Li²⁺ in a spherical cavity with a screening cloud and a Neumann wall: Temple and Lehmann bounds

In atomic units, H = −½∇² − 3/r + 12 − 64r² acts in the 3D continuum region r < 0.25, with ∂ψ/∂r = 0 at r = 0.25. The terms after the first two are the potential of a uniform cloud of charge −2 that fills the ball. Enclose E, the lowest level with ℓ = 0. Levels are counted within that sector.

Bounds, including intermediate ones, are rounded outwards (lower ones down, upper ones up). Gaps come from the printed numbers.

If E < ρ ≤ E₂, the second level, then (H − E)(H − ρ) ≥ 0. That gives Temple's E ≥ ⟨H⟩ − variance/(ρ − ⟨H⟩) whenever ⟨H⟩ < ρ. A polynomial with one node whose local energy Hψ/ψ is proved to exceed 137 shows that E₂ does too. Take ρ = 137.

Put r = 0.25x and write the radial function as f(x). On 0 < x < 1,
  Hf = [−8x f″ − 16f′ − (12 − 12x + 4x³)f]/x.
The measure is x² dx, and f needs f′(1) = 0. The first three basis functions are
  f₁ = 1,  Hf₁ = −12/x + 12 − 4x²
  f₂ = 2x − x²,  Hf₂ = −32/x + 24 + 36x − 12x² − 8x³ + 4x⁴
  f₃ = 3x² − 2x³,  Hf₃ = −144 + 156x + 60x² − 24x³ − 12x⁴ + 8x⁵
i, j | ⟨fᵢ, fⱼ⟩ | ⟨fᵢ, Hfⱼ⟩ | ⟨Hfᵢ, Hfⱼ⟩
1, 1 | 1/3 | −14/5 | 1928/35
1, 2 | 3/10 | −227/105 | 36268/315
2, 2 | 29/105 | −236/315 | 219644/693
1, 3 | 4/15 | −12/7 | 10328/105
2, 3 | 1/4 | 26/315 | 351944/1155
3, 3 | 29/126 | 1642/1155 | 7320172/15015

Alone, f₁ has ⟨H⟩ = −42/5 ≈ −8.4000 and variance 94.70. Subtracting 94.70/145.4 ≈ 0.6513 gives E ≥ −9.052.
The 2×2 secular equation 273ε² − 36260ε − 340812 = 0 has roots −8.8141 and 141.64 (rounded up), so E ≤ −8.8141. Lehmann's vector, which maximizes the Temple bound, is near
  f = 8f₁ − 3f₂ = 8 − 6x + 3x²,
  Hf = 24 − 108x + 4x² + 24x³ − 12x⁴,
with ⟨H⟩ = −8628/989 ≈ −8.7240 and variance 14.29. Subtracting 14.29/145.7 ≈ 0.0981 gives E ≥ −8.8221.
The 3×3 secular equation ε³ − 621.2617ε² + 62322.31ε + 598673.5 ≈ 0 has roots −8.8196, 137.93 and 492.16 (rounded up), so E ≤ −8.8196. Lehmann's vector is near
  f = 46f₁ − 17f₂ + 2f₃ = 46 − 34x + 23x² − 4x³,
  Hf = −8/x − 144 − 300x + 140x² + 88x³ − 92x⁴ + 16x⁵,
with ⟨H⟩ ≈ −8.813719 and variance 0.88098. Subtracting 0.88098/145.81 ≈ 0.006042 gives E ≥ −8.81977.

More polynomials close the gap, which is given relative to Δ = E₂ − E ≈ 146:
functions | Ritz upper | Temple with Ritz's vector | Lehmann lower | gap/Δ | seconds
1 | −8.39 | −9.06 | −9.06 | 0.0046 | 0.001
2 | −8.8141 | −8.8451 | −8.8221 | 5.5e-5 | 0.002
3 | −8.819662 | −8.820210 | −8.819753 | 6.2e-7 | 0.003
4 | −8.8197017 | −8.8197166 | −8.8197071 | 3.7e-8 | 0.005

The sector's lowest level of H + g/r is concave in g, with slope ⟨1/r⟩. Local-energy bounds put it above −2.56 at g = 1, above −15.24 at g = −1 and below −8.81 at g = 0. The two chords give 6.25 ≤ ⟨1/r⟩ ≤ 6.43.